A parabolic quantum dot with Dresselhaus coupling in a magnetic field

An electron in the continuum plane has H = ½π² + 2r² + 0.75(σ_xπ_x − σ_yπ_y) − 0.1σ_z, with π = p + 1.5(−y, x) for a field B = 3, Pauli matrices σ and ħ = m = e = 1. Enclose E, the second level with J = L_z − σ_z/2 = 3/2.

Bounds, including intermediate ones, are rounded outwards (lower ones down, upper ones up). Relative gaps and percentages come from the printed numbers.

The Fock–Darwin frequencies are Ω = √(4 + 2.25) = 2.5 and Ω ± B/2 = 4 and 1. With n₊ and n₋ circular quanta, L_z = n₊ − n₋ and the energy is 2.5 + 4n₊ + n₋ − 0.1σ_z. The coupling raises n₊ while turning ↓ to ↑, with the squared element (0.75·4)²(n₊ + 1)/2.5 = 3.6(n₊ + 1), and raises n₋ while turning ↑ to ↓, with 0.225(n₋ + 1). The sector is a chain with energies aᵢ and bonds bᵢ from i to i + 1:
i | n₊, n₋, spin | aᵢ | bᵢ²
0 | 1, 0, ↓ | 6.6 | 7.2
1 | 2, 0, ↑ | 10.4 | 0.225
2 | 2, 1, ↓ | 11.6 | 10.8
3 | 3, 1, ↑ | 15.4 | 0.45
4 | 3, 2, ↓ | 16.6 | 14.4
5 | 4, 2, ↑ | 20.4 | 0.675
6 | 4, 3, ↓ | 21.6 | 18
7 | 5, 3, ↑ | 25.4 | 0.9

Cutting the chain gives upper bounds. For lower bounds, Cauchy–Schwarz trades each bond b of the tail for shifts −w and −b²/w of its two sites. If the tail then stays above ε, there are at most as many levels below ε as negative pivots dᵢ = aᵢ − ε − bᵢ²/dᵢ₊₁.

Keep 3 sites, with w alternating between 2 and 0.089 from b₂ on. Site 3 becomes 15.4 − 0.089 − 10.8/2 ≥ 9.9, and site 4 becomes 16.6 − 2 − 0.45/0.089 ≥ 9.5. Every two sites these rise by 3.2 and 2.5. At ε = 9.5:
  d₂ = 2.1 − 2 ≈ 0.100
  d₁ = 0.9 − 0.225/0.100 ≈ −1.35
  d₀ = −2.9 + 7.2/1.35 ≈ 2.4
With one negative pivot, E ≥ 9.5. The plain cut at ε = 11.3 has
  d₂ = 0.3
  d₁ = −0.9 − 0.225/0.300 ≈ −1.65
  d₀ = −4.7 + 7.2/1.65 ≈ −0.34
With two negative pivots, E ≤ 11.3.

Keep 6 sites, with w alternating between 0.063 and 1.2 from b₅ on. Site 6 becomes 21.6 − 1.2 − 0.675/0.063 ≥ 9.685714, and site 7 becomes 25.4 − 0.063 − 18/1.2 ≥ 10.337000. Every two sites these rise by 1.4 and 2.0. At ε = 9.630304:
  d₅ = 10.769696 − 0.063 ≈ 10.706696
  d₄ = 6.969696 − 14.4/10.706696 ≈ 5.6247432714
  d₃ = 5.769696 − 0.45/5.6247432714 ≈ 5.68969234858
  d₂ = 1.969696 − 10.8/5.68969234858 ≈ 0.07152658444
  d₁ = 0.769696 − 0.225/0.07152658444 ≈ −2.3759875
  d₀ = −3.030304 + 7.2/2.3759875 ≈ 0.000015
With one negative pivot, E ≥ 9.630304. The plain cut at ε = 9.630332 has
  d₅ = 10.769668
  d₄ = 6.969668 − 14.4/10.769668 ≈ 5.63257943
  d₃ = 5.769668 − 0.45/5.63257943 ≈ 5.689775651
  d₂ = 1.969668 − 10.8/5.689775651 ≈ 0.07152638
  d₁ = 0.769668 − 0.225/0.07152638 ≈ −2.376025
  d₀ = −3.030332 + 7.2/2.376025 ≈ −0.000061
With two negative pivots, E ≤ 9.630332.

In exact arithmetic, with gaps relative to the oscillator energy 2.5:
sites | first w | lower | upper | relative gap | seconds
2 | 0.87 | 9.2 | 11.8 | 1.0 | 0.03
3 | 2 | 9.5 | 11.3 | 0.72 | 0.04
4 | 0.081 | 9.630 | 9.650 | 0.0080 | 0.04
5 | 1.4 | 9.6301 | 9.6341 | 0.0016 | 0.04
6 | 0.063 | 9.630304 | 9.630332 | 1.1e-5 | 0.04
8 | 0.057 | 9.630304468 | 9.630304480 | 4.8e-9 | 0.04

The eigenstate's weights on sites 0 to 5 are about 0.0129, 0.0165, 0.7249, 0.2418, 0.0034 and 4.3e-4 (uncertified). They give ⟨σ_z⟩ ≈ −0.482. Second-order perturbation theory from site 1 gives 10.4 + 7.2/3.8 − 0.225/1.2 ≈ 12.107, which is above the best upper bound by 99.1% of 2.5.

The lowest level at six values of J:
J | without the coupling | lower | upper
3/2 | 6.6 | 5.20319 | 5.20320
1/2 | 2.6 | 1.80827 | 1.80828
−1/2 | 2.4 | 2.11606 | 2.11607
−3/2 | 3.4 | 2.94258 | 2.94259
−5/2 | 4.4 | 3.80490 | 3.80491
−7/2 | 5.4 | 4.68701 | 4.68702
Of these, J = 1/2 is the lowest. Any other J has n₊ ≥ 2 or n₋ ≥ 4, so its quanta carry at least 4. Completing squares with a share 0.45 of that energy absorbs the coupling, and leaves at least 2.5 + 0.55·4 + min(0.1 − 0.9/0.45, −0.1 − 0.225/0.45) ≥ 2.800, so J = 1/2 is the ground state.